Density-matrix bounds for carbonyl sulfide (OCS) as O–C–S bends, (8e, 6o)

The model geometry is linear, with these bond lengths in Å: C–O 1.16; C–S 1.56. From there the angle O–C–S is set to θ = 105°, 120°, 135°, 150°, 165° and 180°. At each point H is the Coulomb Hamiltonian of 8 electrons in the 6 natural orbitals of a ¹A′ CASSCF/cc-pVDZ solution, with 11 inner orbitals (10 a′, 1 a″) kept full. This finite model is defined by its integrals in double precision, and its lower bounds say nothing about the continuum.

Orbitals at 165° (Cs labels; main atomic weights):
1 (a″): π(C–S); S 3p 68%, C 2p 29%
2 (a′): in-plane π(C–S); S 3p 67%, C 2p 26%
3 (a″): mixed π; O 2p 74%, S 3p 13%
4 (a′): mixed; O 2p 74%, C 2p 13%
5 (a′): in-plane π*(C–O, C–S); C 2p 54%, O 2p 23%
6 (a″): π*(C–O, C–S); C 2p 57%, O 2p 22%

E(θ) is H's lowest singlet eigenvalue, in millihartree (mEh) from −510.280 hartree. The correlation energy will mean its depth below the restricted Hartree–Fock solution of H that is reached from Φ, the closed-shell determinant of these orbitals with most weight in that state. How do the lower bounds hold up along this path, and do MP2 or coupled cluster fall below them?

Energy bounds are rounded outwards (lower ones down, upper ones up), and MP2, CCSD and CCSD(T) energies towards E. The bounds' gaps, and the percentages that follow, come from the printed numbers.

⟨H⟩ is linear in the one- and two-electron density matrices (the moments), so its minimum under conditions that every state obeys is a lower bound, here certified in interval arithmetic. The minimizing moments are called the optimum. With annihilators a, occupations n = a†a and their total N, ⟨B†B⟩ ≥ 0 for any linear combination B of monomials aa (D), a†a† (Q) or a†a (G). For aaa (T1) or a†aa (T2), the three-electron terms cancel in ⟨B†B + BB†⟩ ≥ 0. The moments are spin-invariant, and obey the sum rules ⟨X(N − 8)⟩ = ⟨XS_z⟩ = 0 for X = 1 or a†a.

Full CI gives the trial state Ψ (¹A′), which is numerically exact, so the gaps below are the lower bounds' own slack.
θ | natural occupations | weight of Φ | correlation energy | E ≤
105° | 1.99 1.98 1.96 1.88 0.13 0.06 | 0.90 | 103 | 85.521
120° | 1.98 1.97 1.95 1.92 0.11 0.08 | 0.91 | 98.1 | 11.639
135° | 1.98 1.98 1.95 1.94 0.09 0.07 | 0.92 | 91.6 | −37.861
150° | 1.99 1.98 1.95 1.95 0.07 0.06 | 0.93 | 86.3 | −67.750
165° | 1.99 1.99 1.95 1.95 0.06 0.06 | 0.94 | 82.5 | −83.546
180° | 1.99 1.99 1.95 1.95 0.06 0.06 | 0.94 | 81.0 | −88.386

Lower bounds, with each gap as a share of the correlation energy:
θ | DQ | DQG | DQG+T1 | DQG+T1+T2
105° | −126 (205%) | 77.90 (7.4%) | 79.86 (5.5%) | 84.911 (0.59%)
120° | −179.0 (194%) | 5.61 (6.1%) | 6.66 (5.1%) | 11.080 (0.57%)
135° | −220.8 (200%) | −42.75 (5.3%) | −41.90 (4.4%) | −38.336 (0.52%)
150° | −245.8 (206%) | −71.78 (4.7%) | −71.07 (3.8%) | −68.164 (0.48%)
165° | −258.8 (212%) | −86.94 (4.1%) | −86.34 (3.4%) | −83.926 (0.46%)
180° | −263.1 (216%) | −91.50 (3.8%) | −90.93 (3.1%) | −88.756 (0.46%)
mean seconds | 0.08 | 0.2 | 0.3 | 1.2

Next is the DQG optimum, uncertified. An eigenvalue is the least value of a condition's mean square over B with coefficients of norm 1 (– if above −10⁻⁵).
θ | DQG gap | largest difference from Ψ's occupations | T1 eigenvalue | T2 eigenvalue | gap closed by T1
105° | 7.621 | 0.024 | −0.0072 | −0.012 | 26%
120° | 6.029 | 0.017 | −0.0064 | −0.010 | 17%
135° | 4.889 | 0.012 | −0.0048 | −0.0073 | 17%
150° | 4.03 | 0.0086 | −0.0035 | −0.0051 | 18%
165° | 3.394 | 0.0068 | −0.0026 | −0.0036 | 18%
180° | 3.114 | 0.0061 | −0.0022 | −0.0032 | 18%

At 105°, where the DQG gap is largest in mEh, Ψ has the leading weights |222200⟩ 0.904, |222020⟩ 0.048, |221111⟩ 0.017 (digits are occupations of that point's natural orbitals, in order). The DQG optimum violates T2, for example on orbitals 3 [mixed π], 4 [in-plane π(C–O)], 5 [in-plane π*(C–O)] and 6 [π*(C–O, C–S)]. Take B₁ = a†₆↓a₆↑a₅↑ and B₂ = a†₄↓a₆↑a₃↑ (braces are anticommutators).
rounded mean of | Ψ | DQG
{B₁†, B₁} = n₅↑n₆↑(1−n₆↓) + (1−n₅↑)(1−n₆↑)n₆↓ = n₆↓ + n₅↑n₆↑ − n₅↑n₆↓ − n₆↑n₆↓ | 0.0093 | 0.0071
{B₂†, B₂} = n₃↑(1−n₄↓)n₆↑ + (1−n₃↑)n₄↓(1−n₆↑) | 0.0026 | 0.0006
{B₁†, B₂} = [n₆↑ + (1−n₆↑)]a†₄↓a†₅↑a₆↓a₃↑ = a†₄↓a†₅↑a₆↓a₃↑ | −0.0016 | −0.0035
In the last column the cross term's size exceeds the Cauchy–Schwarz limit √(0.0071×0.0006) = 0.0021. For B = B₁ + 2B₂, ⟨B†B + BB†⟩ = 0.0071 + 4×0.0006 − 4×0.0035 = −0.0045, against 0.0133 in Ψ. Alone, this 2×2 block gives E ≥ 77.92, closing 0.3% of the gap.

That optimum also violates T1, for example on orbitals 1 [σ(C–S)], 2 [π(C–S)], 3 [mixed π] and 6 [π*(C–O, C–S)]. Take B₁ = a₃↑a₁↓a₁↑, B₂ = a₃↑a₂↓a₂↑ and B₃ = a₆↓a₆↑a₃↑.
rounded mean of | Ψ | DQG
{B₁†, B₁} = n₁↑n₁↓n₃↑ + (1−n₁↑)(1−n₁↓)(1−n₃↑) = 1 − n₁↑ − n₁↓ − n₃↑ + n₁↑n₁↓ + n₁↑n₃↑ + n₁↓n₃↑ | 0.9715 | 0.9674
{B₂†, B₂} = n₂↑n₂↓n₃↑ + (1−n₂↑)(1−n₂↓)(1−n₃↑) | 0.9661 | 0.9611
{B₃†, B₃} = n₃↑n₆↑n₆↓ + (1−n₃↑)(1−n₆↑)(1−n₆↓) | 0.0086 | 0.0094
{B₁†, B₂} = [n₃↑ + (1−n₃↑)]a†₁↑a†₁↓a₂↓a₂↑ = a†₁↑a†₁↓a₂↓a₂↑ | 0.0024 | 0.0035
{B₁†, B₃} = [n₃↑ + (1−n₃↑)]a†₁↑a†₁↓a₆↓a₆↑ = a†₁↑a†₁↓a₆↓a₆↑ | −0.0268 | −0.0415
{B₂†, B₃} = [n₃↑ + (1−n₃↑)]a†₂↑a†₂↓a₆↓a₆↑ = a†₂↑a†₂↓a₆↓a₆↑ | −0.0760 | −0.0906
For B = B₁ + 2B₂ + 19B₃, the last column gives ⟨B†B + BB†⟩ = 0.9674 + 4×0.9611 + 361×0.0094 + 4×0.0035 − 38×0.0415 − 76×0.0906 = −0.2434, against 1.1557 in Ψ. Alone, this 3×3 block gains next to nothing.

At 165°, Ψ has the leading weights |222200⟩ 0.940, |221111⟩ 0.022, |222020⟩ 0.012. The DQG optimum violates T2, for example on orbitals 1 [π(C–S)], 2 [in-plane π(C–S)], 3 [mixed π], 4 [mixed], 5 [in-plane π*(C–O, C–S)] and 6 [π*(C–O, C–S)]. Take B₁ = a†₃↓a₆↑a₄↑, B₂ = a†₆↓a₆↑a₅↑ and B₃ = a†₁↓a₆↑a₂↑.
rounded mean of | Ψ | DQG
{B₁†, B₁} = (1−n₃↓)n₄↑n₆↑ + n₃↓(1−n₄↑)(1−n₆↑) = n₃↓ − n₃↓n₄↑ − n₃↓n₆↑ + n₄↑n₆↑ | 0.0235 | 0.0274
{B₂†, B₂} = n₅↑n₆↑(1−n₆↓) + (1−n₅↑)(1−n₆↑)n₆↓ | 0.0116 | 0.0093
{B₃†, B₃} = (1−n₁↓)n₂↑n₆↑ + n₁↓(1−n₂↑)(1−n₆↑) | 0.0067 | 0.0088
{B₁†, B₂} = [n₆↑ + (1−n₆↑)]a†₄↑a†₆↓a₅↑a₃↓ = a†₄↑a†₆↓a₅↑a₃↓ | 0.0142 | 0.0153
{B₁†, B₃} = [n₆↑ + (1−n₆↑)]a†₁↓a†₄↑a₃↓a₂↑ = a†₁↓a†₄↑a₃↓a₂↑ | 0.0003 | −0.0007
{B₂†, B₃} = [n₆↑ + (1−n₆↑)]a†₁↓a†₅↑a₆↓a₂↑ = a†₁↓a†₅↑a₆↓a₂↑ | −0.0040 | −0.0044
For B = B₁ − 2B₂ − B₃, the last column gives ⟨B†B + BB†⟩ = 0.0274 + 4×0.0093 + 0.0088 − 4×0.0153 + 2×0.0007 − 4×0.0044 = −0.0040, against 0.0032 in Ψ. Alone, this 3×3 block gains next to nothing.

At 180°, Ψ has the leading weights |222200⟩ 0.942, |221111⟩ 0.021, |220220⟩ 0.011. The DQG optimum violates T2, for example on orbitals 1, 2 [π(C–S)], 3, 4 [mixed π] and 5, 6 [π*(C–O, C–S)]. Take B₁ = a†₄↓a₆↑a₃↑, B₂ = a†₆↓a₆↑a₅↑ and B₃ = a†₂↓a₆↑a₁↑.
rounded mean of | Ψ | DQG
{B₁†, B₁} = n₃↑(1−n₄↓)n₆↑ + (1−n₃↑)n₄↓(1−n₆↑) = n₄↓ − n₃↑n₄↓ + n₃↑n₆↑ − n₄↓n₆↑ | 0.02301 | 0.02647
{B₂†, B₂} = n₅↑n₆↑(1−n₆↓) + (1−n₅↑)(1−n₆↑)n₆↓ | 0.01134 | 0.00945
{B₃†, B₃} = n₁↑(1−n₂↓)n₆↑ + (1−n₁↑)n₂↓(1−n₆↑) | 0.00590 | 0.00774
{B₁†, B₂} = [n₆↑ + (1−n₆↑)]a†₃↑a†₆↓a₅↑a₄↓ = a†₃↑a†₆↓a₅↑a₄↓ | −0.01393 | −0.01491
{B₁†, B₃} = [n₆↑ + (1−n₆↑)]a†₂↓a†₃↑a₄↓a₁↑ = a†₂↓a†₃↑a₄↓a₁↑ | −0.00029 | 0.00051
{B₂†, B₃} = [n₆↑ + (1−n₆↑)]a†₂↓a†₅↑a₆↓a₁↑ = a†₂↓a†₅↑a₆↓a₁↑ | −0.00373 | −0.00395
For B = B₁ + 2B₂ + B₃, the last column gives ⟨B†B + BB†⟩ = 0.02647 + 4×0.00945 + 0.00774 − 4×0.01491 + 2×0.00051 − 4×0.00395 = −0.00241, against 0.00305 in Ψ. Alone, this 3×3 block gains next to nothing.

MP2, CCSD (iterated from the CISD amplitudes) and CCSD(T) are floating-point values for the same H, on the restricted Hartree–Fock solution that Φ relaxes to.
θ | HOMO–LUMO gap (hartree) | MP2 | CCSD | CCSD(T)
105° | 0.44 | 108.9 | 89.9 | 86.54
120° | 0.48 | 28.2 | 20.4 | 13.26
135° | 0.54 | −23.8 | −30.3 | −36.64
150° | 0.59 | −55.4 | −61.5 | −66.82
165° | 0.64 | −72.4 | −78.1 | −82.77
180° | 0.66 | −77.7 | −83.2 | −87.67
All the values shown lie above the upper bounds, and so above E.

One point's lower bound and another's upper bound enclose E(105°) − E(180°), which the trial energies put at 173.907.
conditions | at least | at most | width over that
DQG | 77.90 − (−88.386) = 166.286 | 85.521 − (−91.50) = 177.021 | 6.2%
DQG+T1 | 79.86 − (−88.386) = 168.246 | 85.521 − (−90.93) = 176.451 | 4.7%
DQG+T1+T2 | 84.911 − (−88.386) = 173.297 | 85.521 − (−88.756) = 174.277 | 0.56%
DQG proves that 180° is the lowest of these points in this orbital space, whereas DQ cannot rule out 105°, 120°, 135°, 150° or 165°.